# A lower bound for every wave function made of electron pairs in fixed orbitals: the π electrons of ethenethiol

Ethenethiol (C₂H₄S, SMILES C=CS, with its heavy atoms numbered from the left). Bond lengths in Å: C1–C2 1.32. We keep 4 electrons in 4 localized RHF/def2-SVP orbitals, and freeze the other 28. Filled in the mean field: 1 = π(C1–C2), 2 = p(S). Empty: 3 = π*(C1–C2), 4 = outer sd(S). Outer orbitals lie beyond the valence shells.

H = Σ h_pq E_pq + ½ Σ (pq|rs) (E_pq E_rs − δ_qr E_ps), where E_pq = a†_p↑ a_q↑ + a†_p↓ a_q↓. It is defined by these rounded integrals, in units of 10 millihartree, with h_pq = h_qp and (pq|rs) = (qp|rs) = (rs|pq). Any others are zero.
h11 = −130, h22 = −129, h33 = −100, h44 = −50, h12 = −7, h13 = 8, h23 = 2
(11|11) = 45, (11|22) = 23, (11|33) = 46, (11|44) = 23, (22|22) = 46, (22|33) = 24, (22|44) = 47, (33|33) = 49, (33|44) = 25, (44|44) = 49
(12|12) = 1, (13|13) = 13, (23|23) = 2, (24|24) = 9
(11|23) = −4, (22|12) = 1, (22|13) = −4, (22|23) = 4, (33|13) = −1, (33|23) = −4, (44|12) = 1, (44|13) = −4, (44|23) = 4
(12|13) = −2, (24|34) = 2

Proved bounds are rounded outwards, the gaps between them come from the printed numbers, and a number after “at most” is rounded up. Means, estimates and other approximate numbers below are rounded one at a time, so a list of them can miss its exact total in the last digit, and one that shows as zero may just be small.

Let E be the lowest energy of 4 electrons among states in which each of these orbitals is either empty or doubly occupied (seniority zero). They include perfect pairing, the antisymmetrized geminal power and pair coupled cluster in these orbitals, so a lower bound on E limits the expectation value of H in any of those wave functions.

## Pairs as hard-core bosons

Let b_p = a_p↓ a_p↑ and N_p = b_p†b_p, which is 0 or 1. The b of different orbitals commute, and b_p b_p† = 1 − N_p. On these states
H = Σ_p (2 h_pp + (pp|pp)) N_p + Σ_{p<q} (4 (pp|qq) − 2 K_pq) N_p N_q + Σ_{p<q} K_pq (b_p†b_q + b_q†b_p),
with K_pq = (pq|pq). Count departures from the mean-field state Φ by x_i = 1 − N_i for its filled orbitals and x_a = N_a for its empty ones. Then the first two sums are
D = −337 + 125 x1 + 122 x2 + 99 x3 + 211 x4 + 90 x1x2 − 158 x1x3 − 92 x1x4 − 92 x2x3 − 170 x2x4 + 100 x3x4

## A trial state

Moving a pair from i to a raises D by some Δ. If that were the only excitation, it would have the amplitude −t, with t = K/(Δ/2 + √(Δ²/4 + K²)), and would lower the energy by K t. These are the main ones.

| i → a | K | Δ | t | K t |
| --- | --- | --- | --- | --- |
| 1 → 3 | 13 | 66 | 0.190 | 2.47 |
| 2 → 3 | 2 | 129 | 0.016 | 0.03 |
| 2 → 4 | 9 | 163 | 0.055 | 0.50 |

Tuning the amplitudes numerically for the lowest energy gives
ψ = exp(−0.19 b3†b1 − 0.01 b3†b2 − 0.05 b4†b2) Φ.
Summing exactly over its 5 configurations gives ⟨x⟩ ≈ (0.035, 0.003, 0.035, 0.002). D has the mean −334.281 and the hops −5.699, both rounded up, so E ≤ −339.98.

## A nearly linear bound on D

The squares will need a positive multiple of each x, so first get rid of most of D's products. They are large, but they are nearly those of the square of the total charge. With y_i = −x_i and y_a = x_a, the sum Σ y is zero, so we may subtract (Σ λ_p y_p)(Σ y). That takes λ_p + λ_q from the coefficient of each y_p y_q, and λ_p from that of x_p, as x² = x. If every y_p y_q had the same coefficient, taking each λ to be half of it would remove them all. In general we tune the λ numerically for the best final bound, together with the bounds on the products that remain. That tuning allows the square of any combination of the b, or of the b†, and not only the simpler squares in the next section. Tuning the λ, with general squares and nothing rounded, reaches a lower bound of about −339.99 (computed, not proved). With
λ = (43, 47, 45, 55),
D = −337 + 82 x1 + 75 x2 + 54 x3 + 156 x4 − 70 x1x3 + 6 x1x4 − 68 x2x4
Drop the positive products. Bound each negative one by its own x, using x_p (1 − x_q) ≥ 0:
−70 x1x3 ≥ −70 x1, −68 x2x4 ≥ −68 x4
That leaves
D ≥ −337 + 12 x1 + 75 x2 + 54 x3 + 88 x4

## Squares that vanish to first order

To first order in its amplitudes, a state like ψ is annihilated by B_i = b_i† + Σ_a t_ia b_a† and by B_a = b_a + Σ_i t_ia b_i. Subtract Σ z_p B_p†B_p from H. That removes the hop between i and a exactly if t_ia = K_ia/(z_i + z_a). The squares of the B also contain z_p x_p + r_p (1 − x_p), where r_p = Σ_q z_q t_pq², which we round up, and the r are what lowers the bound. A hop c between two filled or two empty orbitals becomes a square when |c| (x_p + x_q) is added, so that is taken from the x too. The z should be as large as all this allows. Subtracting μ Σ y trades the filled orbitals' coefficients against the empty ones'. The numerically tuned value μ = 21 leaves room for
z = (33.3, 95.2, 34.1, 67.1)
B1 = b1† + (13/67.4) b3†
B2 = b2† + (2/129.3) b3† + (9/162.3) b4†
B3 = b3 + (13/67.4) b1 + (2/129.3) b2
B4 = b4 + (9/162.3) b2

The squares' cross terms also change the hops between two filled or two empty orbitals, to c = K_pq − Σ_s z_s t_ps t_qs. The table below adds up their unrounded sizes for each orbital, and rounds up. The c are about
0.90 for 1–2, −0.08 for 3–4

| orbital | coefficient of x, with μ | z | r | sizes of its leftover hops | what is left |
| --- | --- | --- | --- | --- | --- |
| 1 | 33 | 33.3 | 1.269 | 0.9 | 0.069 |
| 2 | 96 | 95.2 | 0.215 | 0.9 | 0.115 |
| 3 | 33 | 34.1 | 1.262 | 0.09 | 0.072 |
| 4 | 67 | 67.1 | 0.293 | 0.09 | 0.103 |

No leftover is negative. Hence E ≥ −337 − 1.269 − 0.215 − 1.262 − 0.293 = −340.039.

The lower bound is at most 0.06 below the upper bound. Evaluating each nonnegative part in ψ shows where that slack lies.

| part | slack |
| --- | --- |
| the squares for the filled orbitals | 0.01 |
| the squares for the empty orbitals | 0.00 |
| the squares for the leftover hops | 0.04 |
| the products that were dropped or bounded | 0.00 |
| the leftover terms in x, and rounding | 0.01 |

We also tried paying for the hop 1–2 with the square of B1 + B2, for an estimated gain of up to 0.046. But rounding the new amplitudes left small hops that cost about 0.014, and in all the bound rose by only about 0.022, so we stay with the simpler proof.

## Testing a natural-orbital functional

Piris's functional PNOF7 prescribes the means of x_p x_q and b_p†b_q directly, without a wave function. Pair the orbitals as 1–3 and 2–4, and let φ_p = √(⟨x_p⟩(1 − ⟨x_p⟩)). The two orbitals of a pair are excited together, with ⟨b_i†b_a⟩ = −φ_i. Orbitals of different pairs are excited independently, and yet have ⟨b_p†b_q⟩ = −φ_p φ_q. With ⟨x⟩ = 0.036 and 0.003 for the pairs, which is near its minimum, and 0 for any other orbital, its energy is about −340.02. That is very close to the proved bound, so we draw no conclusion from it.

## Is the true ground state paired?

Now allow any state, and let E′ be the lowest energy of all. Diagonalizing numerically gives E′ ≈ −340.036. That is above the proved lower bound on E, so that bound can't settle the question.

## Result

So, rounding outwards, −340.04 ≤ E ≤ −339.98 is proved for this Hamiltonian. The window is 0.06 wide (about 0.60 millihartree), against the 2.98 by which the upper bound lies below the mean-field determinant. Diagonalizing in floating point gives E ≈ −339.99, which isn't part of the proof.